9 repelling beads joined by 14 springs

Classical beads a to i move in three dimensions. Each of the springs ab, ah, ai, bc, bg, cd, cf, ch, de, dg, ef, ei, fg, gh has the energy r²/2, and each of the 36 pairs of beads adds 1/r, r being their distance. Springs can cross. Enclose the lowest energy E₀.

Bounds are rounded outwards (lower ones down, upper ones up), the best c down, and energies in other dimensions up. Unless stated otherwise, gaps come from the printed bounds.

For any w > 0, 1/r ≥ m(w) − wr²/2 with m = (3/2)w^(1/3), and equality at w = 1/r³. Giving each pair a weight w leaves Σ m(w) plus a quadratic form in the positions, with the matrix Ω = L − L(w), where L is the springs' graph Laplacian and L(w) that of the weights. So Ω ⪰ 0 proves E₀ ≥ Σ m(w).

Equal weights. The degrees are 3, 3, 4, 3, 3, 3, 4, 3, 2, and det(λ − L) = λ(λ − 3)²(λ − 4)²(λ² − 6λ + 7)(λ² − 8λ + 9). Its lowest nonzero root, 1.3542, must cover the eigenvalue 9w of L(w), so w = 0.1504 (rounded down) and E₀ ≥ 28.71.

Paths. There are 14, 16, 6 pairs at graph distances D = 1, 2, 3. Try w = c/D³. By Cauchy–Schwarz a pair's r² is at most D times the sum of r² along a shortest path, so it loads each spring there by c/D², shared equally among such paths. The loads, divided by c, are
ai ei: 1 + 3/4 + (9/5)/9 = 1.95
ab ah de ef: 1 + (7/3)/4 + (3/2)/9 = 1.75
bc bg cd cf ch dg fg gh: 1 + (25/12)/4 + (21/20)/9 = 1.6375
Loads up to 1 keep Ω ⪰ 0, so c ≈ 0.5128. The unrounded c gives m ≈ 1.2006, 0.6003, 0.4002 and E₀ ≥ 28.81. Testing Ω directly allows c = 0.6594, for 31.33.

Free weights. E is convex in the Gram matrix of the beads, so its minimum in 8 dimensions is easy to find, and its unrounded distances give the best w, here rounded down.
pairs | D | r | w | m | r in 3D
ab ah de ef | 1 | 1.280 | 0.476 | 1.1712 | 1.23–1.34
ai ei | 1 | 1.371 | 0.387 | 1.0931 | 1.41
bc bg cd cf ch dg fg gh | 1 | 1.240 | 0.524 | 1.2093 | 1.06–1.40
ac ag ce eg | 2 | 1.861 | 0.155 | 0.8058 | 1.53–2.13
ae | 2 | 2.130 | 0.103 | 0.7031 | 2.25
bd bf dh fh | 2 | 1.934 | 0.138 | 0.7751 | 1.71–2.21
bh df | 2 | 1.249 | 0.512 | 1.2000 | 1.20
bi di fi hi | 2 | 2.232 | 0.0899 | 0.6720 | 2.16–2.36
cg | 2 | 1.097 | 0.756 | 1.3665 | 0.95
ad af be eh | 3 | 2.303 | 0.0818 | 0.6511 | 2.32–2.51
ci gi | 3 | 2.352 | 0.0768 | 0.6376 | 1.88–2.66
Ω has the diagonal 1.084, 0.516, 0.761, 0.516, 1.084, 0.516, 0.761, 0.516, 0.713, and exact elimination finds only the positive pivots 1.08, 0.263, 0.128, 0.02, 0.02, 0.004, 0.004, 0.001. So E₀ ≥ 33.90. Weights of 14 digits (<0.01 s) give 33.92, and with the best of 150 descents in 3D,
33.92 ≤ E₀ ≤ 34.26.

Relative to the upper bound, the gap is 16% with equal weights, 16% with paths, 8.6% with the best c and 0.99% with free weights. The relaxed optimum spans 5 dimensions (numerically), with Σx² = 5.23, 5.11, 0.780, 0.780, 0.602 along its principal axes. The trial has Σx² = 5.99, 5.43, 1.53. Of the gap, from unrounded values, 3.4% is the quadratic form Ω, and the tangents lose 96.6%, led by the rows of bc (29.7%), ac (26.1%) and ci (11.9%). The best energies found in 1D (44.79) and in 2D (35.40) obey the same bound.